A lower bound from overlapping impurity models for a C₁₈H₁₄ dianion with three hexagons in the Hubbard model

The neutral parent is C₁₈H₁₄, with the SMILES C=Cc1c2ccccc2c(C=C)c2ccccc12. Its 18 carbons, numbered in that order, have one π orbital each, and the 20 bonds are 1–2–…–12, 13–14–15–16–17–18, 3–18, 4–9, 10–13 and 13–18. The Hamiltonian is H = −Σ tᵢⱼhᵢⱼ + U Σ nᵢ↑nᵢ↓, where hᵢⱼ = Σσ (c†ᵢσ cⱼσ + h.c.) hops along a bond. The hopping tᵢⱼ is 1.1 on 1–2 and 11–12, 0.9 on 2–3 and 10–11, and 1 on the other bonds, with U = 3.

We bound E₀, the lowest energy of this finite lattice model with 20 π electrons, by writing H as small impurity models plus free electrons.

Bounds are rounded outwards (lower ones down, upper ones up). Gaps and their percentages come from the printed numbers.

The Hückel levels are ±2.499, ±2, ±1.750, ±1.547, ±1.069, ±1.045, ±1 (twice) and ±0.320, so 20 free electrons close a shell below a gap of 0.680. The best determinant found, which breaks spin symmetry with |n↑ − n↓| up to 0.58, gives −7.257 and a matrix-product state of bond dimension 320 gives E₀ ≤ −9.542. The difference, 2.285, serves as the correlation energy.

Let P be the spin-summed density matrix of free electrons at a temperature τ. For τ = 0.7, the best of seven tried for single atoms, the chemical potential is 0.32 and the occupations, each rounded from its full value, are 1.97, 1.93, 1.90, 1.87, 1.76, 1.75, 1.74 (×2), 1.43, 1.00, 0.55 (×2), 0.53, 0.51, 0.30, 0.23, 0.17 and 0.09. In P, atom i is tied to just one other orbital, its bath fᵢ ∝ Σ Pᵢⱼcⱼ over j ≠ i. Since 3n↑n↓ = 1.5(n − 1)² + 1.5(n − 1), we take from H, for each atom, the two-orbital piece 1.5(nᵢ − 1)² − vΣσ(c†ᵢσfᵢσ + h.c.) + a(nᵢ − 1) + b(Σσ f†ᵢσfᵢσ − 1), with fᵢ normalized. What remains has no interaction, and the lowest energies of all the parts add up to a lower bound, although the fᵢ overlap. A piece's lowest energy is taken over all electron numbers. Below, fᵢ is row i of 100P, rounded and without its smallest entries, for the first of the equivalent atoms; v, a and b are tuned; and the slack is the piece's mean in the symmetry-averaged trial state less its bound.

atoms | fᵢ ∝ | v | a | b | energy ≥ | slack
1, 12 | 59c₂ − 5c₄ − 5c₁₈ − 4c₃ | 0.47 | −0.91 | −0.28 | −0.4927 | 0.057
2, 11 | 59c₁ + 40c₃ − 4c₅ − 4c₁₇ − 3c₄ − 3c₉ − 3c₁₃ − 3c₁₈ | 0.63 | −0.75 | −0.34 | −0.7351 | 0.077
3, 10 | 43c₄ + 43c₁₈ + 40c₂ − 7c₁₀ − 4c₁ − 4c₆ − 4c₁₆ − 3c₅ − 3c₈ − 3c₁₄ − 3c₁₇ | 0.63 | −0.99 | −0.44 | −0.7541 | 0.102
4, 9, 13, 18 | 46c₅ + 43c₃ + 42c₉ − 9c₇ − 7c₁₃ − 5c₁ − 4c₁₇ − 3c₂ − 3c₆ − 3c₁₁ | 0.62 | −0.9 | −0.43 | −0.7238 | 0.106
5, 8, 14, 17 | 50c₆ + 46c₄ − 9c₈ − 4c₂ − 4c₇ − 4c₁₈ − 3c₃ − 3c₁₀ | 0.58 | −0.89 | −0.39 | −0.6587 | 0.088
6, 7, 15, 16 | 50c₅ + 49c₇ − 9c₉ − 4c₃ − 4c₈ − 3c₄ | 0.57 | −0.79 | −0.39 | −0.6321 | 0.089

The 18 pieces add up to at least −12.0222. H's one-body matrix less theirs has eigenvalues e = 0.3990, 0.8040, 0.9334, 0.9791, 1.0654, 1.1210, 1.1276, 1.1806, 1.1851, 1.1863, 1.1870, 1.1878, 1.1927, 1.2002, 1.5528, 1.7478, 2.0094 and 2.5206, and the remainder is Σ e(n − 1) over those orbitals, plus (U/2)(20 − 18) = 3. With 20 electrons Σ e(n − 1) is at least −2.617, so E₀ ≥ 3 − 2.617 − 12.0222 = −11.6392. The 18 pieces' slacks add up to 1.604, which is 76% of the 2.0972 between this and the upper bound. The pieces take so much hopping that the gap at the Fermi level shrinks from 0.680 to almost nothing in the remainder.

With P unrounded, τ sets how far the baths reach. A piece can also be a bond with its baths (orthogonalized to it and each other), any one-body terms and tuned shares of U. Each bound is found and verified in about 0.1 s for atoms and 0.7 s for bonds, and gaps are shares of the correlation energy.

τ | neighbours' share of Σ Pᵢⱼ², i ≠ j | E₀ ≥ from 18 atoms | gap | E₀ ≥ from 20 bonds | gap
0.1 | 84% | −12.789 | 142% | −10.927 | 61%
0.2 | 88% | −12.128 | 113% | −10.839 | 57%
0.3 | 91% | −11.862 | 102% | −10.771 | 54%
0.5 | 95% | −11.619 | 91% | −10.651 | 49%
0.7 | 97% | −11.543 | 88% | −10.587 | 46%
1 | 99% | −11.624 | 91% | −10.597 | 46%
2 | 99.8% | −11.917 | 104% | −10.765 | 54%

At τ = 0.7, the 28 connected triples with their baths (up to six orbitals, 33 s) give E₀ ≥ −10.064, a gap of 23%. Without baths, the bounds and gaps are −17.822 (362%) for atoms, −14.966 (237%) for bonds, −12.261 (119%) for triples and −11.233 (74%) for connected sets of four. At best, −10.064 ≤ E₀ ≤ −9.542. At other U, the best of those temperatures give:

U | best determinant | E₀ ≤ | τ | E₀ ≥ from atoms | gap | τ | E₀ ≥ from bonds | gap
1 | −18.232 | −18.508 | 0.3 | −18.953 | 161% | 0.1 | −18.681 | 63%
2 | −12.654 | −13.761 | 0.5 | −14.978 | 110% | 0.5 | −14.402 | 58%
4 | −2.949 | −5.793 | 1 | −8.498 | 95% | 1 | −7.136 | 47%
8 | 9.048 | 6.114 | 2 | 1.652 | 152% | 1 | 3.930 | 74%